Ternary alloy on the hexagonal lattice of chains: how to share the energy among clusters

The infinite hexagonal lattice of chains consists of the integer points (x, y, z), with metric R² = 3x² + 3xy + 3y² + 2z². Each site holds an atom X, Y or Z. An X or Y has the energy −μ, and a pair of them has V, labelled by its symmetry class and species. Z has no energy.

class | R² | example | pairs per site
1 | 2 | (0,0,0) to (0,0,1) | 1
2 | 3 | (0,0,0) to (1,0,0) | 3

Bound the ground-state energy per site, E₀, for (V₁_XX, V₁_YY, V₁_XY, V₂_XX, V₂_YY, V₂_XY, μ_X, μ_Y) = (4, 2, 2, 3, 3, −1, 10, 2), (3, 2, 1, 2, −1, 3, 9, 3) and (4, 2, −2, 2, 3, 2, 13, 9).

With θ and P the fractions of sites and of ordered pairs that hold those species, the energy per site is E = V₁_XX P₁_XX + V₁_YY P₁_YY + 2V₁_XY P₁_XY + 3V₂_XX P₂_XX + 3V₂_YY P₂_YY + 6V₂_XY P₂_XY − μ_X θ_X − μ_Y θ_Y. If a cluster's energy ε averages to E over its symmetry images, then E₀ ≥ min ε. Equal shares divide each coefficient by the number of such terms in the cluster. Optimized shares, from a linear program, move weight between terms that are congruent under the lattice's symmetries. Consistent marginals also allow differences of congruent products that are not in H, which average to zero too. Every bound is checked exactly on all states. The clusters need not be nested, and a site's letter also stands for its value.

sites | cluster | terms in θ_X, θ_Y, P₁_XX, P₁_YY, P₁_XY, P₂_XX, P₂_YY, P₂_XY | states up to symmetry
4 | a (0,0,0), b (1,0,0), c (0,0,1), d (1,0,1) | 4, 4, 2, 2, 4, 2, 2, 4 | 27
6 | a (0,0,0), b (1,0,0), c (0,1,0), d (0,0,1), e (1,0,1), f (0,1,1) | 6, 6, 3, 3, 6, 6, 6, 12 | 92
8 | a (0,0,0), b (1,0,0), c (0,1,0), d (1,1,0), e (0,0,1), f (1,0,1), g (0,1,1), k (1,1,1) | 8, 8, 4, 4, 8, 10, 10, 20 | 1053

The 4-site cluster can be checked by hand. The table below lists its states up to symmetry, with their sums of the terms in θ_X, θ_Y, P₁_XX, P₁_YY, P₁_XY, P₂_XX, P₂_YY, P₂_XY, and their energies.
For (4, 2, 2, 3, 3, −1, 10, 2), equal shares for (θ_X, θ_Y, P₁_XX, P₁_YY, P₁_XY, P₂_XX, P₂_YY, P₂_XY) are (−5/2, −1/2, 2, 1, 1, 9/2, 9/2, −3/2), which gives ε₁ ≥ −7.
For (3, 2, 1, 2, −1, 3, 9, 3), equal shares are (−9/4, −3/4, 3/2, 1, 1/2, 3, −3/2, 9/2), which gives ε₂ ≥ −19/4.
For (4, 2, −2, 2, 3, 2, 13, 9), equal shares are (−13/4, −9/4, 2, 1, −1, 3, 9/2, 3), which gives ε₃ ≥ −7.

abcd | sums of its terms | 2ε₁ | 4ε₂ | 4ε₃
ZZZZ | 0, 0, 0, 0, 0, 0, 0, 0 | 0 | 0 | 0
ZZZX | 1, 0, 0, 0, 0, 0, 0, 0 | −5 | −9 | −13
ZZZY | 0, 1, 0, 0, 0, 0, 0, 0 | −1 | −3 | −9
ZZXX | 2, 0, 0, 0, 0, 1, 0, 0 | −1 | −6 | −14
ZZXY | 1, 1, 0, 0, 0, 0, 0, 1 | −9 | 6 | −10
ZZYY | 0, 2, 0, 0, 0, 0, 1, 0 | 7 | −12 | 0
ZXZX | 2, 0, 1, 0, 0, 0, 0, 0 | −6 | −12 | −18
ZXZY | 1, 1, 0, 0, 1, 0, 0, 0 | −4 | −10 | −26
ZXXZ | 2, 0, 0, 0, 0, 0, 0, 0 | −10 | −18 | −26
ZXXX | 3, 0, 1, 0, 0, 1, 0, 0 | −2 | −9 | −19
ZXXY | 2, 1, 0, 0, 1, 0, 0, 1 | −12 | −1 | −27
ZXYZ | 1, 1, 0, 0, 0, 0, 0, 0 | −6 | −12 | −22
ZXYX | 2, 1, 1, 0, 0, 0, 0, 1 | −10 | 3 | −15
ZXYY | 1, 2, 0, 0, 1, 0, 1, 0 | 4 | −19 | −17
ZYZY | 0, 2, 0, 1, 0, 0, 0, 0 | 0 | −2 | −14
ZYXX | 2, 1, 0, 0, 1, 1, 0, 0 | 0 | −7 | −27
ZYXY | 1, 2, 0, 1, 0, 0, 0, 1 | −8 | 7 | −15
ZYYZ | 0, 2, 0, 0, 0, 0, 0, 0 | −2 | −6 | −18
ZYYX | 1, 2, 0, 0, 1, 0, 0, 1 | −8 | 5 | −23
ZYYY | 0, 3, 0, 1, 0, 0, 1, 0 | 8 | −11 | −5
XXXX | 4, 0, 2, 0, 0, 2, 0, 0 | 6 | 0 | −12
XXXY | 3, 1, 1, 0, 1, 1, 0, 1 | −4 | 8 | −20
XXYY | 2, 2, 0, 0, 2, 1, 1, 0 | 10 | −14 | −22
XYXY | 2, 2, 1, 1, 0, 0, 0, 2 | −12 | 22 | −8
XYYX | 2, 2, 0, 0, 2, 0, 0, 2 | −14 | 16 | −28
XYYY | 1, 3, 0, 1, 1, 0, 1, 1 | 2 | 0 | −10
YYYY | 0, 4, 0, 2, 0, 0, 2, 0 | 18 | −16 | 8

For (4, 2, 2, 3, 3, −1, 10, 2), take species Y where x − y − z ≡ 0 mod 3; species X for 1; otherwise species Z (3-site cell). Its moments (θ_X, θ_Y, P₁_XX, P₁_YY, P₁_XY, P₂_XX, P₂_YY, P₂_XY) are (1/3, 1/3, 0, 0, 1/6, 0, 0, 1/6), so E₀ ≤ −13/3. The table gives a lowest state of each cluster under equal shares, and its lower bounds. Gaps, in brackets, are relative to the ordering energy (a uniformly random configuration’s energy minus this one’s), −14/9 + 13/3 = 25/9. Consistent marginals gain nothing over optimized shares on these clusters. An entry “same” repeats the bound to its left.

sites | lowest state | equal | optimized
4 | XYYX | −7 (96%) | same
6 | ZXYXZY | −13/3 | same
8 | XZYXYXXY | −103/20 (29%) | −13/3

So E₀ = −13/3. On 8 sites equal shares pick XZYXYXXY, which, averaged over the cluster's symmetries, gives ⟨bˣcˣ⟩ = 1/2 but ⟨aˣbˣ⟩ = 0 (aˣ is 1 if a holds X, and otherwise 0), although these are congruent.

For (3, 2, 1, 2, −1, 3, 9, 3), take species Z where 2x − 2y + 3z ≡ 0 mod 6; species X for 2, 4; otherwise species Y (6-site cell). Its moments are (1/3, 1/2, 0, 0, 1/3, 1/6, 1/2, 0), so E₀ ≤ −13/3. Gaps, in brackets, are relative to the ordering energy, −8/9 + 13/3 = 31/9. Consistent marginals gain nothing over optimized shares on these clusters.

sites | lowest state | equal | optimized
4 | ZXYY | −19/4 (12%) | same
6 | ZXXYYY | −13/3 | same
8 | XZZXYYYY | −19/4 (12%) | −13/3

So E₀ = −13/3. On 8 sites equal shares pick XZZXYYYY, which gives ⟨bˣ⟩ = 0 but ⟨aˣ⟩ = 1/2.

For (4, 2, −2, 2, 3, 2, 13, 9), take species Z where 2x − 2y + 3z ≡ 0 mod 6; species Y for 1, 2; otherwise species X (6-site cell). Its moments are (1/2, 1/3, 0, 0, 1/3, 1/6, 0, 1/4), so E₀ ≤ −41/6. Gaps, in brackets, are relative to the ordering energy, −37/9 + 41/6 = 49/18. Consistent marginals gain nothing over optimized shares on these clusters.

sites | lowest state | equal | optimized
4 | XYYX | −7 (6.1%) | same
6 | ZXYXYX | −41/6 | same
8 | XZXXYXZY | −147/20 (19%) | −41/6

So E₀ = −41/6. On 8 sites equal shares pick XZXXYXZY, which gives ⟨bʸ⟩ = 0 but ⟨aʸ⟩ = 1/2.

The linear programs for the two largest clusters took 0.04 s on 6 sites and 0.5 s on 8 sites.